The best order of 4 unequal ions in a linear harmonic trap

4 classical particles move on the x axis: 1 of kind A (charge q = 2, trap energy x²), 1 of kind B (charge q = 3, trap energy 1.5x²), 1 of kind C (charge q = 6, trap energy 3x²) and 1 of kind D (charge q = 9, trap energy 4.5x²). A pair at distance r adds qq′/r. Find the order in the ground state, and enclose its energy E₀.

Bounds, including the cost of other orders, are rounded outwards (lower ones down, upper ones up), and the closest rival's energy down and its slack up. Percentages come from the printed bounds.

Clusters first. Write each trap energy as kx²/2. The k total 20, so Lagrange's identity bounds the trap energy below by Σ_pairs kk′r²/40, and each pair can be minimized alone.
pair | number | energy | best r | minimum
AB | 1 | (3/20)r² + 6/r | 2.714 | 3.3156
AC | 1 | (3/10)r² + 12/r | 2.714 | 6.6313
AD | 1 | (9/20)r² + 18/r | 2.714 | 9.9469
BC | 1 | (9/20)r² + 18/r | 2.714 | 9.9469
BD | 1 | (27/40)r² + 27/r | 2.714 | 14.9203
CD | 1 | (27/20)r² + 54/r | 2.714 | 29.8407
So E₀ ≥ 74.60. The sum of a triple's three such pair energies has the minimum (certified as below) ACB 21.474 (×1), ADB 29.923 (×1), ADC 49.546 (×1), BDC 59.218 (×1). Each pair lies in 2 triples, and dividing the total by 2 gives E₀ ≥ 80.08.

In a fixed order each pair energy is convex in x′ − x, so it lies above its tangent at trial positions, a constant force qq′/r². The particles then decouple. With G the net force on one from the others, minimizing kx²/2 − Gx gives E ≥ E_trial − Σ (kx − G)²/(2k) for that whole order. Take ACDB at −3, −1.4, 0.7, 2.7. For each later particle, a row gives the distance, the pair energy and the force on that particle.
A₁ | 1.6, 7.5, 4.688 | 3.7, 4.865, 1.315 | 5.7, 1.053, 0.185
C₂ | 2.1, 25.714, 12.245 | 4.1, 4.39, 1.071
D₃ | 2, 13.5, 6.75
particle | G | kx | slack
A₁ | −6.188 | −6 | 0.0088
C₂ | −8.628 | −8.4 | 0.0043
D₃ | 6.81 | 6.3 | 0.014
B₄ | 8.006 | 8.1 | 0.0015
The rows' pair energies sum to 13.418 + 30.104 + 13.5, and the trap adds 28.020. The minimum for ACDB is therefore in [85.013, 85.043].

trial for ACDB | lower | upper | gap/E₀
equal spacing 1.9 from −3.15, matched to the equilibrium | 82.0 | 85.8 | 4.5%
equilibrium rounded to 0.1 | 85.013 | 85.043 | 0.035%
equilibrium rounded to 0.01 | 85.03416 | 85.03512 | 0.0011%
equilibrium rounded to 0.001 | 85.0349189 | 85.0349246 | 6.7×10⁻⁶%
Measured from the final upper bound, the cluster bounds leave 12% and 5.8%.

The closest rival, ADCB, taken at −2.9, −1, 1.1, 2.8, has the unbalanced forces −0.121, −0.129, 0.167, −0.117, so it can't go below its energy less its slack, 85.234 − 0.010 = 85.224. Certifying all 12 orders (up to reflection) at their equilibria, in interval arithmetic, took 0.02 s.
rank | order | spacings | E, at least
1 | ACDB | 1.62, 2.12, 1.99 | 85.0349234
2 | ADCB | 1.91, 2.11, 1.69 | 85.231
3 | ABDC | 1.25, 1.79, 2.20 | 85.642
4 | BADC | 1.17, 1.61, 2.20 | 85.967
5 | BDAC | 1.97, 1.56, 1.39 | 86.34
6 | ADBC | 1.90, 1.71, 1.53 | 86.39
7 | ABCD | 1.22, 1.51, 2.11 | 86.88
8 | BACD | 1.14, 1.34, 2.10 | 87.25
9 | ACBD | 1.59, 1.47, 1.72 | 87.29
10 | BCAD | 1.66, 1.31, 1.56 | 87.48
11 | CBAD | 1.48, 0.98, 1.52 | 88.96
12 | CABD | 1.32, 0.98, 1.68 | 88.96
The first equilibrium's energy is at most 85.0349235. So 85.0349234 ≤ E₀ ≤ 85.0349235, and the ground state is ACDB. Any inequivalent order costs at least 0.19 more, about 0.22% of E₀.